Lower bounds from smaller clusters, for charges (+2, −1, −1, +2, −2) of masses (3, 1.5, 1.5, 1, 1)

Five point charges move in continuous three-dimensional space, with H = Σ pᵢ²/2mᵢ + Σᵢ<ⱼ qᵢqⱼ/rᵢⱼ and ħ = 1. Particles 1 to 5 have charges +2, −1, −1, +2, −2 and masses 3, 1.5, 1.5, 1, 1. E is the bottom of the spectrum, at zero total momentum, with identical particles symmetric in space. Labels such as 12 name groups of particles. Bound E by splitting H.

Bounds are rounded outwards (lower ones down, upper ones up), with each ν in the sums over pairs rounded down. Gaps, and percentages of them, come from the printed numbers.

If H is split into pieces, E is at least the sum of their ground energies. An attraction −g/r with kinetic energy νk²/2, where the momentum k is conjugate to the separation, has the ground energy −g²/(2ν). An isolated pair has ν = 1/mᵢ + 1/mⱼ:
attracting pairs | g | ν | energy alone
12, 13 | 2 | 1 | −2
15 | 4 | 4/3 | −6
24, 34 | 2 | 5/3 | −1.2
45 | 4 | 2 | −4

Drop the repulsions (14, 23, 25, 35) and divide each particle's kinetic energy equally among its attractions. Rounded down, the pairs get ν₁₂ = ν₁₃ = 4/9; ν₁₅ = 11/18; ν₂₄ = ν₃₄ = 2/3; ν₄₅ = 5/6, so E ≥ −½[2 × 4/(4/9) + 16/(11/18) + 2 × 4/(2/3) + 16/(5/6)] ≥ −37.691. Better, particle 1 gives 0.25 to 12, 0.24 to 13 and 0.51 to 15; 2 gives 0.56 to 12 and 0.44 to 24; 3 gives 0.56 to 13 and 0.44 to 34; 4 gives 0.17 to 24, 0.17 to 34 and 0.66 to 45; 5 gives 0.75 to 15 and 0.25 to 45. Then ν₁₂ = 0.4566; ν₁₃ = 0.4533; ν₁₅ = 0.92; ν₂₄ = ν₃₄ = 0.4633; ν₄₅ = 0.91, and E ≥ −½[4/0.4566 + 4/0.4533 + 16/0.92 + 2 × 4/0.4633 + 16/0.91] ≥ −34.913.

At zero total momentum p₁ can be eliminated, and any combination Σcₙpₙ with cⱼ − cᵢ = 1 (and c₁ = 0) is conjugate to the separation of i and j. A semidefinite program picks
k₁₂ = p₂ + 0.217p₃ + 0.314p₄ + 0.176p₅, ν₁₂ = 0.67
k₁₃ = 0.217p₂ + p₃ + 0.314p₄ + 0.176p₅, ν₁₃ = 0.67
k₁₅ = 0.258p₂ + 0.258p₃ + 0.451p₄ + p₅, ν₁₅ = 1.106
k₂₄ = −0.5p₂ + 0.07p₃ + 0.5p₄ + 0.096p₅, ν₂₄ = 0.785
k₃₄ = 0.07p₂ − 0.5p₃ + 0.5p₄ + 0.096p₅, ν₃₄ = 0.785
k₄₅ = −0.13p₂ − 0.13p₃ − 0.649p₄ + 0.351p₅, ν₄₅ = 1.384
To three decimals, Σνk² is 0.999p₂² + 0.999p₃² + 1.333p₄² + 1.332p₅² + 0.666p₂·p₃ + 0.665p₂·p₄ + 0.667p₂·p₅ + 0.665p₃·p₄ + 0.667p₃·p₅ + 0.666p₄·p₅, and twice the kinetic energy is p₂² + p₃² + 1.333p₄² + 1.333p₅² + 0.667p₂·p₃ + 0.667p₂·p₄ + 0.667p₂·p₅ + 0.667p₃·p₄ + 0.667p₃·p₅ + 0.667p₄·p₅. Unrounded, the latter minus the former is positive semidefinite. So E ≥ −½[2 × 4/0.67 + 16/1.106 + 2 × 4/0.785 + 16/1.384] ≥ −24.080.

A triple can also keep part of a repulsion. Each takes a positive part of the kinetic form, which fixes its three ν (rounded here, with their shares of the isolated values; the rest of each is spent in triples that lack that pair). Its energy is at least inf (hφ)/φ for its Hamiltonian h and any φ > 0 (Barta). Here log φ is a polynomial of 255 terms in compactified distances, and Bernstein expansions verify the infimum. With optimized shares:
123: potential −0.36/r₁₂ − 0.36/r₁₃ + 0.41/r₂₃, with ν₁₂ = 0.1589 (16%), ν₁₃ = 0.1589 (16%), ν₂₃ = 0.0337 (2.5%). Its pair 12 alone would have −0.4078, and the triple is above −0.4117.
125 (and likewise 135): potential −1.14/r₁₂ − 0.92/r₁₅ + 1.16/r₂₅, with ν₁₂ = 0.4391 (44%), ν₁₅ = 0.2900 (22%), ν₂₅ = 0.1260 (7.6%). Its pair 12 alone would have −1.480, and the triple is above −1.4938.
124 (and likewise 134): potential −0.5/r₁₂ − 0.64/r₂₄ + 0.58/r₁₄, with ν₁₂ = 0.2886 (29%), ν₂₄ = 0.4085 (25%), ν₁₄ = 0.0179 (1.3%). Its pair 24 alone would have −0.5013, and the triple is above −0.5349.
234: potential −0.5/r₂₄ − 0.5/r₃₄ + 0.59/r₂₃, with ν₂₄ = 0.2909 (17%), ν₃₄ = 0.2909 (17%), ν₂₃ = 0.0146 (1.1%). Its pair 24 alone would have −0.4297, and the triple is above −0.4336.
245 (and likewise 345): potential −0.86/r₂₄ − 0.66/r₄₅ + 0.84/r₂₅, with ν₂₄ = 0.5204 (31%), ν₄₅ = 0.3451 (17%), ν₂₅ = 0.0329 (2.0%). Its pair 24 alone would have −0.7106, and the triple is above −0.7148.
145: potential −2.16/r₁₅ − 2.68/r₄₅ + 2.84/r₁₄, with ν₁₅ = 0.7384 (55%), ν₄₅ = 1.1214 (56%), ν₁₄ = 0.1124 (8.4%). Its pair 45 alone would have −3.202, and the triple is above −3.2253.
So E ≥ −0.4117 − 2 × 1.4938 − 2 × 0.5349 − 0.4336 − 2 × 0.7148 − 3.2253 ≥ −9.558.

From above, 300 correlated Gaussians give E ≤ −7.896, in ball arithmetic. Relative to that energy:
pieces | E ≥ | gap | seconds
pairs, equal shares | −37.691 | 377% | –
pairs, tuned shares | −34.913 | 342% | –
pairs, mixed momenta | −24.080 | 205% | 0.05
triples | −9.558 | 21% | 120
Thus −9.558 ≤ E ≤ −7.896, from the row for triples. Triples close 90% of the gap that pairs leave.

The rest is uncertified. The triples' own trial energies add up to −9.488, so up to about 4.2% of their gap comes from bounding them, and the rest from the splitting. With the repulsions dropped, the best triples would give about −23.3. In the Gaussian state the repulsion is 3.35 (14), 0.733 (23) and 3.22 (25, 35), or 45% of the pairs' gap of 16.184. Each triple's mean in that state exceeds its bound. The last column is the loss, relative to |E|, of the best splitting without that triple and its copies.
triple | mean | excess, over all copies | loss without it
123 | −0.2235 | 0.1882 | 0.85%
125 (×2) | −1.3301 | 0.3274 | 22%
124 (×2) | −0.3769 | 0.3160 | 12%
234 | −0.3078 | 0.1258 | 3.5%
245 (×2) | −0.4637 | 0.5022 | 12%
145 | −3.0242 | 0.2011 | 42%

The relaxations' optimal ⟨1/r⟩, beside the Gaussian state's:
pairs | coupling | pairs' optimum | triples' optimum | Gaussians
12, 13 | −2 | 2.99 | 1.5 | 0.956
14 | +4 | dropped | 0.75 | 0.838
15 | −4 | 3.62 | 2.2 | 2.71
23 | +1 | dropped | 0.58 | 0.733
24, 34 | −2 | 2.55 | 1.2 | 1.07
25, 35 | +2 | dropped | 0.64 | 0.805
45 | −4 | 2.89 | 1.4 | 1.03